Quenched free energy of a disordered three-state Potts ladder

Each site of an infinite two-leg ladder has one of three colours. A step adds a rung, with weight u if its colours agree or v if not, times x for each leg along which the colour repeats. Steps are independently of type A with (u, v) = (1, 2) or B with (u, v) = (2, 1), equally likely, and x = 3 throughout. Bound γ = lim ⟨ln Z⟩/N = −βf per step.

Bounds are rounded outwards (lower ones down, upper ones up), as are the least and greatest ratios below. Gaps come from the printed numbers.

The state is the last rung, alike or unlike. From the old state (row) to the new (column), the transfer matrices are A = [11 28; 7 36] and B = [22 14; 14 18].

By Jensen, averaging Z itself bounds γ from above: (1/2)A + (1/2)B = [33 42; 21 54]/2 has the characteristic polynomial 2λ² − 87λ + 450 and top eigenvalue 75/2, so γ ≤ 3.6244. Multiplying each type's matrix by some c > 0 only adds ⟨ln c⟩ to γ, but can improve this annealed bound (Morita). Annealing shifts the types' frequencies to 0.556 and 0.444, and c = (4, 5) counters that. It gives [77 91; 49 117], with eigenvalue 97 + √4859 ≈ 166.7065, and subtracting (1/2) ln 4 + (1/2) ln 5 leaves γ ≤ 3.6184. Such weights on runs of 2, 3 and 4 steps give 3.6182273, 3.6182243 and 3.6182242. From below, ln Z is convex in the entries' logarithms, so each entry may be replaced by its geometric mean: [15.556 19.799; 9.8995 25.456] has eigenvalue 35.3553, and γ ≥ 3.5654.

End the product of matrices with the column e = (1, 1), which doesn't change γ. A step M after the k steps W multiplies Z by a weighted mean of the ratios of WMe's components to We's, whatever came earlier. So the mean logarithms of the least and greatest ratio bound γ.
k = 0: Ae = (39, 43): 39 to 43; Be = (36, 32): 32 to 36. So (1/2) ln 39 + (1/2) ln 32 ≤ γ ≤ (1/2) ln 43 + (1/2) ln 36, or 3.564 ≤ γ ≤ 3.673.
k = 1: AAe = (1633, 1821): 1633/39 to 1821/43; ABe = (1292, 1404): 1404/43 to 1292/39; BAe = (1460, 1320): 365/9 to 165/4; BBe = (1240, 1080): 135/4 to 310/9. So (1/4) ln(1633/39) + (1/4) ln(1404/43) + (1/4) ln(365/9) + (1/4) ln(135/4) ≤ γ ≤ (1/4) ln(1821/43) + (1/4) ln(1292/39) + (1/4) ln(165/4) + (1/4) ln(310/9), or 3.610 ≤ γ ≤ 3.627.
k = 2: AAAe = (68951, 76987): 42.223 to 42.278; AABe = (53524, 59588): 32.722 to 32.777; ABAe = (53020, 57740): 41.037 to 41.126; ABBe = (43880, 47560): 33.874 to 33.963; BAAe = (61420, 55640): 3071/73 to 1391/33; BABe = (48080, 43360): 1084/33 to 2404/73; BBAe = (50600, 44200): 1265/31 to 1105/27; BBBe = (42400, 36800): 920/27 to 1060/31. The unrounded ratios give 3.6170 ≤ γ ≤ 3.6195.
k = 3: AAAAe = (2914097, 3254189): 42.263 to 42.270; AAABe = (2257228, 2519836): 32.730 to 32.737; AABAe = (2199940, 2449780): 41.101 to 41.112; AABBe = (1814360, 2019320): 33.888 to 33.899; ABAAe = (2233540, 2432980): 42.126 to 42.137; ABABe = (1742960, 1897520): 32.863 to 32.874; ABBAe = (1794200, 1945400): 40.888 to 40.905; ABBBe = (1496800, 1621600): 34.095 to 34.112; BAAAe = (2594740, 2351080): 42.245 to 42.256; BAABe = (2011760, 1821920): 32.744 to 32.755; BABAe = (1974800, 1781600): 41.073 to 41.089; BABBe = (1631200, 1470400): 33.911 to 33.927; BBAAe = (2130200, 1861400): 42.098 to 42.114; BBABe = (1664800, 1453600): 32.886 to 32.902; BBBAe = (1732000, 1504000): 2165/53 to 940/23; BBBBe = (1448000, 1256000): 785/23 to 1810/53. The unrounded ratios give 3.61805 ≤ γ ≤ 3.61841.

Gaps are relative to the plain annealed bound's excess over the last row's midpoint, 0.0062.
k | sequences | γ ≥ | γ ≤ | gap | time
3 | 16 | 3.61805 | 3.61841 | 5.8% | <0.01 s
4 | 32 | 3.618199 | 3.618251 | 0.84% | <0.01 s
5 | 64 | 3.6182205 | 3.6182280 | 0.12% | <0.01 s
6 | 128 | 3.6182236 | 3.6182248 | 0.019% | <0.01 s
7 | 256 | 3.61822409 | 3.61822426 | 0.0027% | <0.01 s

The periodic chain AB = [634 658; 658 746] grows at 3.6041 per step, below γ. Long pure stretches, with eigenvalues (47 + √1409)/2 and 20 + 10√2, give 3.6373, above γ.